How much charge puts FO¹⁶⁺'s 1sσ level at −800/9?

An electron in ℝ³ has H = −½Δ − λ(9/r_A + 8/r_B) in atomic units, with A and B fixed 0.15 apart. 1sσ is the lowest level with axial angular momentum 0. We enclose the coupling λ at which its energy is −800/9.

Bounds are rounded outwards (lower ones down, upper ones up), and the denominator ⟨P·WP⟩ is rounded down. Gaps come from the printed bounds.

Put ξ = (r_A+r_B)/0.15, η = (r_B−r_A)/0.15 and ψ = e^(−ξ)P(ξ,η). Times 2r_Ar_B, the equation becomes LP = λWP, with W = 2.55ξ + 0.15η ≥ 2.4 and
LP = −(ξ²−1)(P_ξξ − 2P_ξ) − 2ξ(P_ξ − P) − (1−η²)(P_ηη − P) + 2ηP_η.
L is symmetric for the weight e^(−2ξ), under which ξ and η are independent, with ⟨ξ⟩ = 3/2, ⟨ξ²⟩ = 5/2, ⟨ξ³⟩ = 19/4, ⟨ξ⁴⟩ = 21/2, ⟨η²⟩ = 1/3, ⟨η⁴⟩ = 1/5, ⟨η⁶⟩ = 1/7 and ⟨η⁸⟩ = 1/9.

λ is the lowest eigenvalue of this problem, and Temple's bound needs a floor ρ under the second. The values of 1/λ are the eigenvalues of the attraction relative to −½Δ + 800/9. For one charge Z they are (3/40)Z times 1 (once), 1/2, 1/3, …, from hydrogen's levels at m = 0. By Weyl's inequality, the sum's second is at most A's second plus B's first. So 1/λ₂ ≤ (27/40)(1/2) + (3/5)(1), and ρ = 16/15 will do. Adding the two top ones already gives λ ≥ 40/51.

L acts as
L(1) = 1 + 2ξ − η²,
L(ξ) = −2 − ξ + 4ξ² − ξη²,
L(η²) = −2 + 7η² + 2ξη² − η⁴,
so P = 10 + ξ + 2η² has LP = 4 + 19ξ + 4ξ² + 4η² + 3ξη² − 2η⁴ and WP = 25.5ξ + 1.5η + 2.55ξ² + 0.15ξη + 5.1ξη² + 0.3η³.
Then ⟨P·LP⟩/⟨P·WP⟩ ≈ 556.895/584.672, the mean, is between 0.9524 and 0.9525, so λ ≤ 0.9525. The residual f = LP − 0.95WP is
4 − 5.225ξ − 1.425η + 1.5775ξ² − 0.1425ξη + 4η² − 1.845ξη² − 0.285η³ − 2η⁴.
Averaged over η, f² is about 25.676 − 58.219ξ + 49.980ξ² − 18.425ξ³ + 2.4885ξ⁴, and its exact coefficients give ⟨f²⟩ ≤ 1.91. The variance is at most ⟨f²/W⟩/⟨P·WP⟩, and W ≥ 2.4 puts that under 1.91/(2.4×584.672) ≤ 0.00137. Temple's bound, mean − variance/(ρ − mean), is λ ≥ 0.9524 − 0.00137/(16/15 − 0.9525) ≥ 0.940.

Goerisch's device recovers what W ≥ 2.4 wastes: for any polynomial w, ⟨f²/W⟩ ≤ 2⟨fw⟩ − ⟨Ww²⟩ + ⟨(f−Ww)²⟩/2.4. From 0.796 at w = 0, the best w of degrees (0,1) in ξ and η gives 0.641 (λ ≥ 0.9427), (1,2) gives 0.482 (λ ≥ 0.9451), (1,4) gives 0.479 (λ ≥ 0.9452), (2,6) gives 0.433 (λ ≥ 0.9459) and (4,8) gives 0.421 (λ ≥ 0.9460).

At w = 0, dropping any term but the 10 from 10 + ξ + 2η² leaves [0.902, 0.955] without ξ and [0.859, 0.957] without 2η².

Lehmann's method maximizes Temple's bound over all P of given degrees in ξ and η, still with ρ = 16/15. The small w has the same degrees as P, and the large w, which the gap refers to, one more in ξ and two more in η. Each row raises whichever degree turns out to help more.
degrees | λ ≥ (small w) | λ ≥ (large w) | λ ≤ | gap/λ | time
(0,0) | 0.824 | 0.866 | 0.959 | 9.8% | 1 ms
(1,0) | 0.862 | 0.894 | 0.957 | 6.6% | 2 ms
(1,1) | 0.867 | 0.896 | 0.956 | 6.3% | 4 ms
(1,2) | 0.9488 | 0.9496 | 0.9514 | 0.19% | 6 ms
(2,2) | 0.95067 | 0.95088 | 0.95133 | 0.047% | 10 ms
(2,3) | 0.95090 | 0.95103 | 0.95132 | 0.030% | 30 ms
(3,3) | 0.95111 | 0.95117 | 0.95132 | 0.016% | 40 ms
(3,4) | 0.951270 | 0.951282 | 0.951311 | 0.0030% | 60 ms
(4,4) | 0.9513023 | 0.9513048 | 0.9513105 | 0.00060% | 0.1 s

By scaling, charges 9 and 8 at the distance 0.15λ have the energy (−800/9)/λ². By the virial theorem, distance times energy falls as they part, so FO¹⁶⁺ at 0.15 has 1sσ below (−800/9)/0.951311 ≤ −93.43.